Critical couplings of the finite-range well (1 − √r)², from Birman–Schwinger traces

In the continuum in three dimensions, H = −∇² − g v(r) (ħ = 1, mass ½), with v(r) = (1 − √r)² for r < 1 and v = 0 beyond. Bound states with ℓ = 0 appear at couplings g₁ < g₂ < …. Bound the first two from the sums Tₙ = Σⱼ gⱼ⁻ⁿ, then repeat for ℓ = 1 and for ℓ = 2.

Bounds are rounded outwards (lower ones down, upper ones up). Percentages come from the printed numbers.

At zero energy the radial function is f, with f″ + 2f′/r = −g v f and f(0) = 1. It joins 1/r at r = 1 when the Jost function D(g) = f(1) + f′(1) vanishes. In f = Σ(−g)ⁿfₙ, with f₀ = 1, the step from v fₙ to fₙ₊₁ turns r^p into r^(p+2)/((p + 2)(p + 3)). With D = Σ(−g)ⁿdₙ, so that dₙ₊₁ = ∫₀¹ r v fₙ dr:

v f₀ = 1 − 2√r + r
f₁ = r²/6 − 8r^(5/2)/35 + r³/12
d₁ = 1/2 − 4/5 + 1/3 = 1/30 ≈ 0.03333333
v f₁ = r²/6 − 59r^(5/2)/105 + 99r³/140 − 83r^(7/2)/210 + r⁴/12
f₂ = r⁴/120 − 236r^(9/2)/10395 + 33r⁵/1400 − 166r^(11/2)/15015 + r⁶/504
d₂ = 1/24 − 118/945 + 99/700 − 83/1155 + 1/72 = 53/207900 ≈ 0.0002549303
d₃ = 3607/4288284000, d₄ ≈ 1.537206×10⁻⁹, d₅ ≈ 1.780954×10⁻¹²

Decimals are shown rounded, and later steps use unrounded values. D is the determinant Π(1 − g/gⱼ) of a positive kernel, so T₁ = d₁, T₂ = d₁T₁ − 2d₂, and so on by Newton's identities:

T₂ = 1/900 − 53/103950 = 5/8316 ≈ 0.0006012506
T₃ = 1/49896 − 53/6237000 + 3607/1429428000 = 2413/171531360 ≈ 0.00001406740
T₄ ≈ 4.689133×10⁻⁷ − 1.532770×10⁻⁷ + 2.803763×10⁻⁸ − 6.148823×10⁻⁹ ≈ 3.375251×10⁻⁷
T₅ ≈ 8.128026×10⁻⁹

Positivity means Tₙ^(−1/n) < g₁ < Tₙ₋₁/Tₙ. By Bonferroni's inequalities, the first zero of D cut off at order n is a lower bound for odd n and an upper one for even n. A validated node count gives 41.496859 < g₁ < 41.496860, and brackets give each printed bound's relative error, from the middle of that interval.

n | Tₙ^(−1/n) | Tₙ₋₁/Tₙ | zero at order n
1 | 30.0 (28%) | none | 30.0 (28%)
2 | 40.78 (1.7%) | 55.5 (34%) | 46.7 (13%)
3 | 41.424 (0.18%) | 42.8 (3.1%) | 41.23 (0.64%)
4 | 41.4880 (0.021%) | 41.68 (0.44%) | 41.511 (0.034%)
5 | 41.4956 (0.0030%) | 41.527 (0.073%) | 41.49641 (0.0011%)

Four traces also define a 2×2 Ritz problem, (T₁ − gT₂)(T₃ − gT₄) = (T₂ − gT₃)², or g² − 553.5259g + 21288.55 = 0. Its roots G₁ ≈ 41.5839 and G₂ ≈ 511.94 give g₁ ≤ 41.584, 2.1 times closer than T₃/T₄, and g₂ ≤ 512. Taking G₂⁻⁴ ≈ 1.46×10⁻¹¹ out of T₄ raises that trace's bound from 41.48809 to g₁ ≥ 41.48854, which removes 5.1% of its error. Taking G₁⁻² ≈ 0.00057830 out of T₂ gives g₂ ≥ 208, which is 15% below the node count's g₂ ≈ 244.91.

For ℓ = 1, the divisor is (p + 2)(p + 5) and D = f(1) + f′(1)/3:
v f₀ = 1 − 2√r + r
f₁ = r²/10 − 8r^(5/2)/55 + r³/18
d₁ = 1/6 − 4/15 + 1/9 = 1/90 ≈ 0.01111111
v f₁ = r²/10 − 19r^(5/2)/55 + 221r³/495 − 127r^(7/2)/495 + r⁴/18
f₂ = r⁴/280 − 76r^(9/2)/7425 + 221r⁵/19800 − 508r^(11/2)/92565 + r⁶/972
d₂ = 1/120 − 38/1485 + 221/7425 − 254/16335 + 1/324 = 89/1960200 ≈ 0.00004540353
d₃ ≈ 9.715643×10⁻⁸, d₄ ≈ 1.279504×10⁻¹⁰
T₂ = 1/8100 − 89/980100 = 8/245025 ≈ 0.00003264973
T₃ = 4/11026125 − 89/176418000 + 113593691/389727826488000 ≈ 1.497604×10⁻⁷
T₄ ≈ 1.6640043×10⁻⁹ − 1.4824130×10⁻⁹ + 1.0795159×10⁻⁹ − 5.118015×10⁻¹⁰ ≈ 7.493057×10⁻¹⁰
Then g² − 1687.237g + 293647.3 = 0, so 191.1 ≤ g₁ ≤ 197.1 and, from T₂, 380 ≤ g₂ ≤ 1491.

For ℓ = 2, the divisor is (p + 2)(p + 7) and D = f(1) + f′(1)/5:
v f₀ = 1 − 2√r + r
f₁ = r²/14 − 8r^(5/2)/75 + r³/24
d₁ = 1/10 − 4/25 + 1/15 = 1/150 ≈ 0.006666667
v f₁ = r²/14 − 131r^(5/2)/525 + 457r³/1400 − 19r^(7/2)/100 + r⁴/24
f₂ = r⁴/504 − 524r^(9/2)/89775 + 457r⁵/70000 − 19r^(11/2)/5775 + r⁶/1584
d₂ = 1/280 − 262/23625 + 457/35000 − 19/2750 + 1/720 = 383/20790000 ≈ 0.00001842232
d₃ ≈ 2.883566×10⁻⁸, d₄ ≈ 2.933538×10⁻¹¹
T₂ = 1/22500 − 383/10395000 = 79/10395000 ≈ 7.599808×10⁻⁶
T₃ = 79/1559250000 − 383/3118500000 + 1762091/20369349000000 ≈ 1.435691×10⁻⁸
T₄ ≈ 9.5712763×10⁻¹¹ − 1.40006076×10⁻¹⁰ + 1.92237748×10⁻¹⁰ − 1.17341537×10⁻¹⁰ ≈ 3.060290×10⁻¹¹
Then g² − 3587.564g + 1434718 = 0, so 425.2 ≤ g₁ ≤ 459 and, from T₃, 630 ≤ g₂ ≤ 3130.

In these two cases node counts give g₁ ≈ 192.16 and 432.62, and g₂ ≈ 510.94 and 865.30, so g₂/g₁ goes from 5.90 to 2.66 and 2.00. Bargmann's 1/T₁ now falls short of g₁ by 53% and 65%, and T₂^(−1/2) by 8.9% and 16%. These intervals don't order the second ℓ = 0 level and the first ℓ = 2 level, which the node count puts at g ≈ 244.91 and 432.62.